Exact dimer ground states of a spin-½ chain with two dimers per cell

Each cell n ∈ ℤ has spins aₙ, bₙ, cₙ and dₙ of length ½ (ħ = 1), in that order. With Tₙ = aₙ + bₙ and Uₙ = cₙ + dₙ,

H = D + λV, D = Σₙ [0.5 Tₙ² + 0.5 Uₙ²], V = Σₙ [bₙ₊₁·Tₙ + bₙ₊₁·Uₙ − cₙ₊₁·Uₙ].

Singlets on these dimers have energy 0. Bracket the range −λ₋ ≤ λ ≤ λ₊ in which no state is lower.

Bounds are rounded outwards (lower ones down, upper ones up). Percentages come from the printed bounds.

If C is a spin, or a sum of spins, outside a dimer of total spin T, and has length at most ℓ, then −r T²/2 ≤ C·T ≤ ℓ T²/2, with r = 1 for ℓ = ½ and ℓ + 1 otherwise, the triplet being the worst case. H ≥ 0 as long as each dimer's term in D pays for its terms in λV.

For λ > 0, the terms of V, grouped by dimer, obey bₙ₊₁·Tₙ ≥ −Tₙ²/2 and bₙ₊₁·Uₙ − cₙ₊₁·Uₙ ≥ −(1 + 1/2) Uₙ²/2, so λ₊ ≥ 2/3. H is also the sum of the translates of

0.35 T₂² + 0.15 T₃² + 0.2 U₁² + 0.3 U₂² + λ[b₃·T₂ + 0.28 b₂·U₁ + 0.72 b₃·U₂ − 0.64 c₂·U₁ − 0.36 c₃·U₂],

which on c₁…c₃ first turns negative at |λ| = 0.8839 for total spin ½, 0.8834 for 3/2, 0.9163 for 5/2 and 1.1230 for 7/2 (and no sooner for any other), so λ₊ ≥ 0.883.

Any state with ⟨λV⟩ < 0 wins once |λ| > ⟨D⟩/|⟨V⟩|. Trial states that gained little or nothing are left out. As a product state that repeats every cell, couple a₁ with b₂ to a singlet, so that ⟨a₁·b₂⟩ = −3/4; likewise c₁ with d₁. Per cell this has ⟨D⟩ = 3/4 and ⟨V⟩ = −3/4, so λ₊ ≤ 1. The best state of a finite run, with singlets elsewhere, gives λ₊ ≤ 0.9988 on c₁…b₄ (total spin 1). Matrix-product states of bond dimension χ give λ₊ ≤ 1.4640/1.4853 ≤ 0.9857 (χ = 4) and 1.4000/1.4327 ≤ 0.9772 (χ = 8). The shares printed above for c₁…c₃ are rounded, so its optimized bound below is higher. Sharing each term among its copies in a cluster, equally or optimally, gives these lower bounds on λ₊:

best cluster tried of each length | equal shares | optimized | short of 0.9772 by | time
a₁…c₂ | 0.780 | 0.852 | 13% | 0.03 s
c₁…b₃ | 0.718 | 0.880 | 9.9% | 0.05 s
c₁…c₃ | 0.780 | 0.887 | 9.2% | 0.08 s
a₁…b₃ | 0.746 | 0.903 | 7.6% | 0.2 s
a₁…c₃ | 0.849 | 0.908 | 7.1% | 0.8 s
c₁…b₄ | 0.785 | 0.922 | 5.6% | 4 s

So 0.922 ≤ λ₊ ≤ 0.9772. The lower bound comes from the row c₁…b₄, and the upper from the state with χ = 8, by separate certificates that are not printed.

For λ < 0, the terms of −V, grouped by dimer, obey −bₙ₊₁·Tₙ ≥ −(1/2) Tₙ²/2 and cₙ₊₁·Uₙ − bₙ₊₁·Uₙ ≥ −(1 + 1/2) Uₙ²/2, so λ₋ ≥ 2/3. H is also the sum of the translates of

0.35 T₂² + 0.15 T₃² + 0.45 U₁² + 0.05 U₂² + λ[b₃·T₂ + 0.6 b₂·U₁ + 0.4 b₃·U₂ − c₂·U₁],

which on c₁…b₃ first turns negative at |λ| = 0.8262 for total spin 0, 0.8111 for 1, 0.9711 for 2 and 1.0907 for 3 (and no sooner for any other), so λ₋ ≥ 0.811.

As a product state that repeats every cell, couple a₁ with b₁ to a singlet, so that ⟨a₁·b₁⟩ = −3/4; likewise d₁ with c₂. Per cell this has ⟨D⟩ = 3/4 and ⟨V⟩ = 3/4, so λ₋ ≤ 1. Finite runs give λ₋ ≤ 0.9827 on c₁…b₄ (total spin 1). Matrix-product states give λ₋ ≤ 0.9064/1.0144 ≤ 0.8936 (χ = 4), 0.83316/0.98500 ≤ 0.8459 (χ = 8) and 0.80393/0.95552 ≤ 0.8414 (χ = 16). The shares printed above for c₁…b₃ are rounded, so its optimized bound below is higher. Clusters give these lower bounds on λ₋:

best cluster tried of each length | equal shares | optimized | short of 0.8414 by | time
a₁…c₂ | 0.778 | 0.797 | 5.3% | 0.03 s
c₁…b₃ | 0.675 | 0.812 | 3.5% | 0.04 s
c₁…c₃ | 0.816 | 0.822 | 2.3% | 0.1 s
b₁…c₃ | 0.816 | 0.822 | 2.3% | 0.2 s
a₁…c₃ | 0.794 | 0.823 | 2.2% | 0.8 s
c₁…b₄ | 0.728 | 0.828 | 1.6% | 4 s

So 0.828 ≤ λ₋ ≤ 0.8414. The lower bound comes from the row c₁…b₄, and the upper from the state with χ = 16, by separate certificates that are not printed.